The double occupancy of H in AsH₂⁻ from energy bounds alone

AsH₂⁻ lies in the yz plane, with z pointing from As along the bisector of its two equal bonds. It has As–H = 1.55 Å and ∠HAsH = 91°. Ĥ is the Coulomb Hamiltonian of 8 electrons (28 more are frozen) in 6 orbitals: 8a₁² 4b₂² 9a₁² 4b₁² of Hartree–Fock (RHF) in aug-cc-pVDZ, and the 2 virtual combinations closest to the STO-3G space. Its rounded integrals define a finite-basis problem, not the continuum one. Energies are in mEh, with totals counted from E(RHF) = −2235.320 Eh. The Fock levels are 8a₁ −546 (71% on As), 4b₂ −252 (61% on H), 9a₁ −166 (75% on As), 4b₁ −45 (100% on As), 5b₂ 552 (61% on As) and 10a₁ 644 (54% on As). Percentages are uncertified weights of orbitals on sets of like atoms and, below, of vectors in excitations i → a of the RHF determinant (only the largest are listed).

ψ is the lowest of 37 ¹A₁ states (in C₂v), and A is the double occupancy of H, n↑n↓ in its atomic 1s orbital, averaged over the 2 such atoms. Operators are projected on these states. Atomic orbitals are the valence STO-3G functions, projected on the active orbitals and Löwdin-orthogonalized. Enclose ⟨A⟩ in ψ from the concavity of the lowest energy of Ĥ + λA, using a sharp floor under the second level and these trial states, found anew at each λ in fixed orbitals: Ritz vectors in the Hartree–Fock determinant's Krylov spaces. Bounds are rounded outwards. Widths are taken from the printed bounds; other table entries, intermediate steps and diagnostics use unrounded values.

As exceptions, the worked example's bounds on ⟨A⟩, its δ, each λ* and ratios quoted in the text come from the printed numbers. The Ritz bound U is rounded up, and Temple's L down.

The RHF value is 0.328. A's spectrum lies between A₋ = 0 and A₊ = 1. With ψ as a trial state, the lowest ¹A₁ level of Ĥ + λ(A − 0.33) obeys E₀(λ) ≤ E₀(0) + λ(⟨A⟩ − 0.33). So ⟨A⟩ is enclosed by a Ritz bound U ≥ E₀(0) and Temple's L = E − σ²/(β − E) ≤ E₀(±λ), where E and σ are a trial state's mean energy and spread. β is the second level (at λ = 0, 50% 9a₁ → 10a₁) rounded down, and is proved by an untimed Cholesky factorization after lifting the lowest state. λ is in mEh.

Krylov 4 (4 functions) has U = −30.9561. At λ = 20, L = −32.13841 − 6.9505²/(463 + 32.13841) ≈ −32.2360, so ⟨A⟩ ≥ 0.33 + (−32.2360 + 30.9561)/20 ≈ 0.266. At λ = −20, L = −29.87517 − 6.4091²/(467 + 29.87517) ≈ −29.9579, so ⟨A⟩ ≤ 0.33 + (−30.9561 + 29.9579)/20 ≈ 0.281.
λ | E | σ | β | L | ⟨A⟩
−100 | −26.5958 | 6.72 | 474 | −26.6861 | ≤ 0.288
−50 | −28.4470 | 6.28 | 470 | −28.5261 | ≤ 0.282
−20 | −29.8752 | 6.41 | 467 | −29.9579 | ≤ 0.281
−10 | −30.4029 | 6.51 | 466 | −30.4883 | ≤ 0.284
−5 | −30.6763 | 6.57 | 466 | −30.7633 | ≤ 0.292
0 | −30.9561 | 6.64 | 465 | −31.0450 | –
5 | −31.2423 | 6.71 | 465 | −31.3330 | ≥ 0.254
10 | −31.5347 | 6.78 | 464 | −31.6276 | ≥ 0.262
20 | −32.1384 | 6.95 | 463 | −32.2360 | ≥ 0.266
50 | −34.0983 | 7.54 | 460 | −34.2134 | ≥ 0.264
100 | −37.8491 | 8.70 | 454 | −38.0029 | ≥ 0.259

Summed over excited states, the uncertified curvature −E₀″(0) is χ = 2×0.204²/609 (52% 4b₂ → 5b₂) + 2×0.170²/827 (67% 8a₁ → 10a₁) + 2×0.0741²/1097 (39% 4b₂ 9a₁ → 5b₂ 10a₁) + 2×0.0787²/1350 (52% 8a₁ 4b₂ → 5b₂ 10a₁) + … ≈ 0.000257. If the uncertainty δ = U − L(0) = 0.0889 and χ stayed constant, ±λ would give a width of 2δ/λ + χλ, which is least, 0.014, at λ* = √(0.1778/0.000257) ≈ 26. Of the actual 0.015, rounding aside, about 36% comes from curvature, 33% from the error of U and the rest from the errors of L. Upper bounds E cannot replace L: doing so at λ = ±1 would claim [0.273279, 0.273533], and miss the true 0.273214.

For each trial space, trying round λ in a range set by λ*, the excitation gap and A's spread, and with the width in units of 0.0550, the distance from RHF's 0.3282 to the uncertified true 0.2732:
trial | dimension | ms each | δ | λ* | best λ tried | lower | upper | width
RHF | 1 | <0.1 | 76 | 770 | ±500 | A₋ | 0.47 | 8.5
Krylov 2 | 2 | 0.4 | 5.9 | 210 | ±200 | 0.20 | 0.33 | 2.4
Krylov 4 | 4 | 0.6 | 0.089 | 26 | ±20 | 0.266 | 0.281 | 0.27
Krylov 6 | 6 | 1 | 0.0043 | 5.8 | ±5 | 0.2717 | 0.2747 | 0.055
Krylov 8 | 8 | 1 | 8.3×10⁻⁵ | 0.80 | ±1 | 0.27300 | 0.27343 | 0.0078

From Krylov 4 to Krylov 8, δ shrinks 1100-fold and the width 35-fold. The RHF value, 0.328203, is first excluded by Krylov 4, and Krylov 8 proves that correlation in this space lowers ⟨A⟩ by 0.05477 to 0.05521.

Varying ∠HAsH, with new orbitals but λ kept near its best value above, Krylov 8 gives:
∠HAsH | RHF value | β − U | δ | λ | lower | upper
91° | 0.328 | 496 | 8.3×10⁻⁵ | ±1 | 0.27300 | 0.27343
120° | 0.315 | 396 | 0.00031 | ±2 | 0.25928 | 0.26011
140° | 0.296 | 292 | 0.0015 | ±5 | 0.2371 | 0.2390
160° | 0.257 | 191 | 0.020 | ±5 | 0.1946 | 0.2040

So ⟨A⟩ falls at each step from 91° to 160°.